Casimir bounds for Ni₅Cu₂ as a 7-site fragment of the face-centred cubic lattice

Sites 1, 2, 3, 5, 6 are Ni²⁺ (s = 1); sites 4, 7 are Cu²⁺ (s = 1/2). H = Σ J Sᵢ·Sⱼ over 10 bonds (model values, cm⁻¹):
J = 60 on 2–4, 2–7, 4–5, 4–6, 5–7, 6–7
J = 8 on 1–5, 2–5, 2–6, 3–6
Bound E₀, the lowest of its 972 energies, by splitting H into solvable pieces.

Bounds are rounded outwards (lower ones down, upper ones up). Gaps, the slack and its shares come from the printed numbers.

If H is a sum of pieces, E₀ is at least the sum of their lowest eigenvalues. S(A) sums the spins on the sites A, so S(A)² = Σ s(s+1) + 2Σ Sᵢ·Sⱼ. Two such spins of sizes a and b, coupled to c (written a ⊗ b → c), have S(A)·S(B) = [c(c+1) − a(a+1) − b(b+1)]/2. Images are under the 4 symmetries generated by (1 3)(5 6) and (4 7).

Minimizing each bond, E₀ ≥ −4×8×1×(1 + 1) − 6×60×(1/2)×(1 + 1) = −424. That would need S₂·S(4,5,6,7) = −2×1 − 2×2 = −6, below its minimum −4.

A star is a site with some of its neighbours. A linear program shares the couplings among stars:
  8 S₅·S(1,2,4,7) ≥ −8×1×(3 + 1) = −32; likewise S₆·S(2,3,4,7)
  52 S₄·S(2,5,6) ≥ −52×(1/2)×(3 + 1) = −104; likewise S₇·S(2,5,6)
  8 S₂·S(4,7) ≥ −8×1×(1 + 1) = −16
Pairs in several pieces get their full J: 52 + 8 = 60 on 2–4, 4–5 (and pairs equivalent by symmetry). So E₀ ≥ −2×32 − 2×104 − 16 = −288. No weights do better: ⟨Sᵢ·Sⱼ⟩ = −2 on 1–5, 3–6; −1 on 2–4, 2–5, 2–6, 2–7; −0.5 on 4–5, 4–6, 5–7, 6–7 obeys all such inequalities at this energy. But it makes S(2,4,5)² = 4.75 + 2×(−2×1 − 0.5) = −0.25, below its minimum 0.75.

Adding triangles:
  52 S₄·S(2,5,6) ≥ −52×(1/2)×(3 + 1) = −104; likewise S₇·S(2,5,6)
  2 S(2,4,5)² ≥ 2×(1/2)×(3/2) = 1.5; likewise S(2,4,6)², S(2,5,7)² and S(2,6,7)²
  4 S₅·S(1,4) ≥ −4×1×(3/2 + 1) = −10; likewise S₅·S(1,7), S₆·S(3,4) and S₆·S(3,7)
Pairs in several pieces get their full J: 2×4 = 8 on 1–5, 2–5; 52 + 2×4 = 60 on 2–4, 4–5 (and pairs equivalent by symmetry). Subtract the squares' s(s+1) terms, 8×0.75 + 16×2 = 38. So E₀ ≥ −2×104 + 4×1.5 − 4×10 − 38 = −280. Bicliques such as S(4,7)·S(2,5,6) gain nothing.

S(A)², S(B)² and S(A)·S(B) commute, so mixed pieces are solvable too, bonded or not:
  60 S₄·S(2,5,6) + 2 S(2,5,6)² is least at 1/2 ⊗ 3 → 5/2: 60×(−2) + 2×12 = −96 [2 images]
  8 S₁·S₅ ≥ −8×1×(1 + 1) = −16; likewise S₃·S₆
  −8 S₅·S₆ ≥ −8×1×1 = −8
Pairs in several pieces get their full J: 2×4 = 8 on 2–5; 2×4 − 8 = 0 on 5–6 (and pairs equivalent by symmetry). Subtract the squares' s(s+1) terms, 12×2 = 24. So E₀ ≥ −2×96 − 2×16 − 8 − 24 = −256.

Any state's mean energy bounds E₀ from above. A collinear state with 2, 5, 6 down frustrates 2–5, 2–6 and gives −6×30 − 2×8 + 2×8 = −180. In a coupled state Sᵢ acts as gᵢS(A) (projection theorem), with g = 1 at first. Joining A to B adds the energy K times the product S(A)·S(B), where K = Σ J gᵢgⱼ over the bonds between them:
  Align S(1,3,4,7) to 3: g = 1/6 for s = 1/2 and 1/3 for s = 1.
  Align S(2,5,6) to 3: g = 1/3, inner bonds 2×8×1 = 16.
  S(1,3,4,7) with S(2,5,6), 3 ⊗ 3 → 0: product (0 − 12 − 12)/2 = −12, K = 2×8×(1/3)×(1/3) + 6×60×(1/6)×(1/3) = 196/9, energy −784/3.
So E₀ ≤ 16 − 784/3 = −736/3, with S = 0.

method | certified E₀ | relative gap to −246.74
10 bonds | ≥ −424.00 | 72%
+ 41 stars | ≥ −288.00 | 17%
+ 4 triangles | ≥ −280.00 | 13%
+ 7 bicliques | ≥ −280.00 | 13%
5 pieces as above | ≥ −256.00 | 3.8%
SDP, ⟨O†O⟩ ≥ 0 for O linear in the spins (10 moments, <0.1 s) | ≥ −440.91 | 79%
SDP, O quadratic (82 moments, <0.1 s) | ≥ −246.95 | 0.085%
collinear | ≤ −180.00 | 27%
coupled | ≤ −245.33 | 0.57%
diagonalization (blocks ≤ 55, <0.1 s) | −246.75 to −246.74 | 0

Uncertified ⟨Sᵢ·Sⱼ⟩, averaged over images, in the ground state (coupled state in brackets): −1.491 (−1.333) on 1–5, −0.685 (−0.667) on 2–4, 0.989 (1.000) on 2–5, −0.652 (−0.667) on 4–5. The last split's slack, −246.74 + 256 = 9.26, divides among its pieces by how far their means in that state (from unrounded correlations) exceed their minima:
piece | mean | minimum | share with images
8 S₁·S₅ | −11.93 | −16 | 88%
60 S₄·S(2,5,6) + 2 S(2,5,6)² | −95.60 | −96 | 9%
−8 S₅·S₆ | −7.68 | −8 | 3%

Diagonalization finds S = 0 for the ground state. It puts other total spins, led by 1, above −243.27, so at least 3.47 cm⁻¹ higher.